C–H stretches of but-2-ynenitrile with 3 quanta

In but-2-ynenitrile (SMILES CC#CC#N), take 3 C–H bonds that share their C atom, and no other motion. With Δrᵢ a bond's extension and Morse parameters a = 1.94 Å⁻¹, let xᵢ = aᵢΔrᵢ ∈ ℝ, pᵢ = −i∂/∂xᵢ and yᵢ = 1 − exp(−xᵢ). Masses, angles and B3LYP/def2-SVP force constants, rounded, give in cm⁻¹

H = 68.2(p₁² + p₂² + p₃²) − 3.28(p₁p₂ + p₁p₃ + p₂p₃) + 35200(y₁² + y₂² + y₃²) + 350(y₁y₂ + y₁y₃ + y₂y₃).

With eigenvalues E₀ ≤ E₁ ≤ … counted by multiplicity, enclose the cluster E₁₀ to E₁₉, in which the bonds share 3 quanta. All claims are about this model, not about experiment.

Bounds, including derived ones and the highest Ritz value, are rounded outwards (lower ones down, upper ones up), and the fraction paid for each cross term is rounded up. Percentages come from the printed numbers.

Uncoupled, the Morse levels are 3098.800(v + ½) − 68.2(v + ½)². In products of those states the cluster's diagonal energies are 13077.6 for |300⟩, |030⟩, |003⟩; 13351.7 for |210⟩, |201⟩, |120⟩, |102⟩, |021⟩, |012⟩; 13488.8 for |111⟩. Moving one quantum gives elements such as ⟨300|H|210⟩ = −44.4, ⟨210|H|201⟩ = −27.6, ⟨210|H|120⟩ = −51.4 and ⟨210|H|111⟩ = −37.7; for harmonic bonds 1 and 2 with a single quantum it would be −1.64·22.72 + 175/22.72 = −29.6, where 22.72 is √(35200/68.2). The eigenvalues of this block are the usual local-mode estimate, and are not bounds.

To count levels, pay for each cross term out of its two squares (2|ab| ≤ a² + b²). That leaves 0.95 of the pᵢ² terms and 0.99 of the yᵢ² terms, so H is at least a sum of Morse oscillators with levels 3005.197(v + ½) − 64.79(v + ½)². It gives E₁₀ ≥ 12697.3, which is 355 too low. But it has just 20 states with at most 3 quanta, and the lowest of the others, |004⟩, proves E₂₀ ≥ 15184.1.

That is 1660 above the highest Ritz value in those 20 products, 13524.20, so Temple's inequality, with that Ritz vector's variance, gives E₁₉ ≥ 13515.53. For the other levels it would divide by spacings inside the cluster. Lehmann's method needs only the outer gap: if (H − λ)(H − 15184.1) is negative on a j-dimensional space, then E_(20−j) > λ. The table gives the distance between Lehmann's and Ritz's bounds before rounding (but with their floating-point margins), for three levels and for the widest in the cluster, which is also given relative to the cluster's spread of 470.

quanta in the basis | functions | E₀ | E₁₀ | E₁₉ | widest | widest/spread | time
≤ 3 | 20 | 0.0042 | 9.6 | 8.6 | 17 | 3.6% | 60 ms
≤ 5 | 56 | 5.3×10⁻⁵ | 1.7 | 1.3 | 2.6 | 0.55% | 80 ms
≤ 7 | 120 | 2.1×10⁻⁶ | 0.032 | 0.027 | 0.037 | 0.0079% | 300 ms
≤ 9 | 220 | 1.1×10⁻⁶ | 0.0012 | 0.00078 | 0.0013 | 0.00028% | 800 ms

The best enclosures are 4596.59377 ≤ E₀ ≤ 4596.59378 and the following. The last column is the Ritz state's weight on products with all quanta in one bond, uncertified.

level | enclosure | block's eigenvalue | which is | weight
E₁₀ | [13052.1601, 13052.1614] | 13055.45 | too high | 0.89
E₁₁, E₁₂ | [13060.9505, 13060.9519] | 13064.03 | too high | 0.95
E₁₃ | [13254.3914, 13254.3929] | 13258.44 | too high | 0.11
E₁₄, E₁₅ | [13313.0359, 13313.0370] | 13316.33 | too high | 0.03
E₁₆, E₁₇ | [13398.7019, 13398.7029] | 13400.81 | too high | 0.02
E₁₈ | [13430.1521, 13430.1529] | 13431.96 | too high | 0.00
E₁₉ | [13521.6719, 13521.6727] | 13523.90 | too high | 0.003

The same calculation encloses the lower clusters. The lowest 3 levels of a cluster span [83.847, 83.848] with 1 quantum, [40.338, 40.340] with 2 and [8.7891, 8.7918] with 3. So for these C–H bonds the span provably shrinks from 1 to 3 quanta.

Gaps and ratios use the printed bounds unless stated. Intermediate decimals and uncertified values are each rounded from full precision.